The one-dimensional exponential model of [H–He–He–H]²⁺

Four electrons on a continuous line repel by w(r) = exp(−r/2), in atomic units. Fixed nuclei of charges 1, 2, 2 and 1 at x = −3.5, −2, 0.5 and 3.5 attract each with v(x) = −exp(−|x + 3.5|/2) − 2 exp(−|x + 2|/2) − 2 exp(−|x − 0.5|/2) − exp(−|x − 3.5|/2). E is the lowest singlet, and E′ the second singlet. Nuclear repulsion is not included.

Bounds, including those on v, orbital energies and Onsager's cost, are rounded outwards (lower ones down, upper ones up). Gaps and the percentage recovered come from the printed numbers.

Cutting the line at ±12 with Neumann conditions can only lower E, and v ≥ −0.033 outside. With one, two, three or four electrons out there, their repulsion dropped and the rest bounded as below, the energy is at least −6.022 − 0.033 = −6.055, −4.595 − 2 × 0.033 = −4.661, −2.557 − 3 × 0.033 = −2.656 or −4 × 0.033 = −0.132. So a lower bound for |x| < 12 holds on the whole line, up to −6.055.

At the nuclei, v(−3.5) = −1 − 2 exp(−0.75) − 2 exp(−2) − exp(−3.5) = −2.246, v(−2) = −exp(−0.75) − 2 − 2 exp(−1.25) − exp(−2.75) = −3.109, v(0.5) = −exp(−2) − 2 exp(−1.25) − 2 − exp(−1.5) = −2.931 and v(3.5) = −exp(−3.5) − 2 exp(−2.75) − 2 exp(−1.5) − 1 = −1.604. Inside the cuts, orbitals 1 to 5 have energies of at least −2.557, −2.179, −1.618, −1.286, −0.942. Dropping w gives E ≥ −2 × 2.557 − 2 × 2.179 = −9.472.

Onsager: w is positive definite, so the four electrons with countercharges 0.6, 1.2, 1.3 and 0.4 at −3.5, −2, 0.5 and 3.5 have energy ≥ 0, self-terms included. In place of their repulsion, v becomes −0.4 exp(−|x + 3.5|/2) − 0.8 exp(−|x + 2|/2) − 0.7 exp(−|x − 0.5|/2) − 0.6 exp(−|x − 3.5|/2), at a cost of ½(4 + 0.6² + 1.2² + 1.3² + 0.4²)w(0) + 0.72w(1.5) + 1.56w(2.5) + 0.52w(3) + 0.78w(4) + 0.48w(5.5) + 0.24w(7) ≤ 4.872. The new levels inside the cuts give E ≥ −2 × 0.950 − 2 × 0.713 − 4.872 = −8.198, recovering 53% of w's effect (about 2.41).

A preliminary trial state gives E ≤ −7.06. Bazley's inequality w ≥ P[P(w + c)⁻¹P]⁻¹P − c holds for any projection P and shift c > 0. If P keeps the orbital products with energy under the cutoff −7.06 + 6c, all others stay at or above −7.06, and a finite matrix gives the bound. Projected singly, the pairs in the orbitals (1,1,2,2), even or odd under exchange, would trade means for harmonic means:
pair | number | ⟨w⟩ | 1/⟨1/(w + 0.02)⟩ − 0.02
(1,1) even | 1 | 0.585 | 0.473
(1,2) odd | 3 | 0.471 − 0.144 ≈ 0.327 | 0.262
(1,2) even | 1 | 0.471 + 0.144 ≈ 0.615 | 0.502
(2,2) even | 1 | 0.481 | 0.300
First order is about −9.472 + 0.585 + 3 × 0.327 + 0.615 + 0.481 ≈ −6.810. The cutoff −6.94 keeps 40 singlets and gives −7.098. The best trial state's main configurations in the first eight orbitals have these uncertified weights.
orbitals | energy | in that matrix's lowest state | in the best trial state
(1,1,2,2) | −2 × 2.557 − 2 × 2.179 = −9.472 | 0.6944 | 0.6862
(1,1,2,4) | −2 × 2.557 − 2.179 − 1.286 = −8.579 | 0.1640 | 0.1728
(1,2,2,3) | −2.557 − 2 × 2.179 − 1.618 = −8.533 | 0.1030 | 0.0966
(1,1,2,3) | −2 × 2.557 − 2.179 − 1.618 = −8.911 | 0.0174 | 0.0174
(1,1,3,3) | −2 × 2.557 − 2 × 1.618 = −8.350 | 0.0061 | 0.0072
(1,2,3,4) | −2.557 − 2.179 − 1.618 − 1.286 = −7.640 | 0.0051 | 0.0057
(1,2,2,5) | −2.557 − 2 × 2.179 − 0.942 = −7.857 | 0.0024 | 0.0027
all others | – | 0.0076 | 0.0114

Rayleigh–Ritz with walls at ±12 gives upper bounds, and gaps are relative to w's effect, 2.41.
c | cutoff | Neumann states | lower | upper | gap | time
0.02 | −6.94 | 40 | −7.098 | −7.057 | 1.7% | 50 ms
0.15 | −6.16 | 99 | −7.077 | −7.061 | 0.66% | 70 ms
0.3 | −5.26 | 255 | −7.0705 | −7.0629 | 0.32% | 0.11 s
0.5 | −4.06 | 742 | −7.0674 | −7.0634 | 0.17% | 0.34 s
So −7.0674 ≤ E ≤ −7.0634. The trial state has ⟨Σw⟩ ≈ 2.10 and largest natural occupations 1.985, 1.959, 0.038, 0.015, with 0.713, 1.340, 1.622 and 0.325 electrons nearest to x = −3.5, −2, 0.5 and 3.5.

The same method encloses the other state.
state | bound without w (inside the cuts) | main orbitals and weight | lower | upper | minus E
second singlet | −8.911 | (1,1,2,3), 27% | −6.7246 | −6.7212 | [0.3388, 0.3462]

Moving the four nuclei gives:
spacings | nuclear repulsion | that plus E | E′ − E
0.5, 1.5, 2 | 5.4015 | [−3.4329, −3.4274] | [0.5403, 0.5509]
1, 2, 2.5 | 3.9786 | [−3.9100, −3.9054] | [0.4241, 0.4369]
1.5, 2.5, 3 | 2.96574 | [−4.1017, −4.0976] | [0.3388, 0.3462]
2, 3, 3.5 | 2.2318 | [−4.1608, −4.1538] | [0.2679, 0.2806]
3, 4, 4.5 | 1.2905 | [−4.1261, −4.1193] | [0.1682, 0.1835]
So along this path the total has a local minimum between (1.5, 2.5, 3) and (3, 4, 4.5).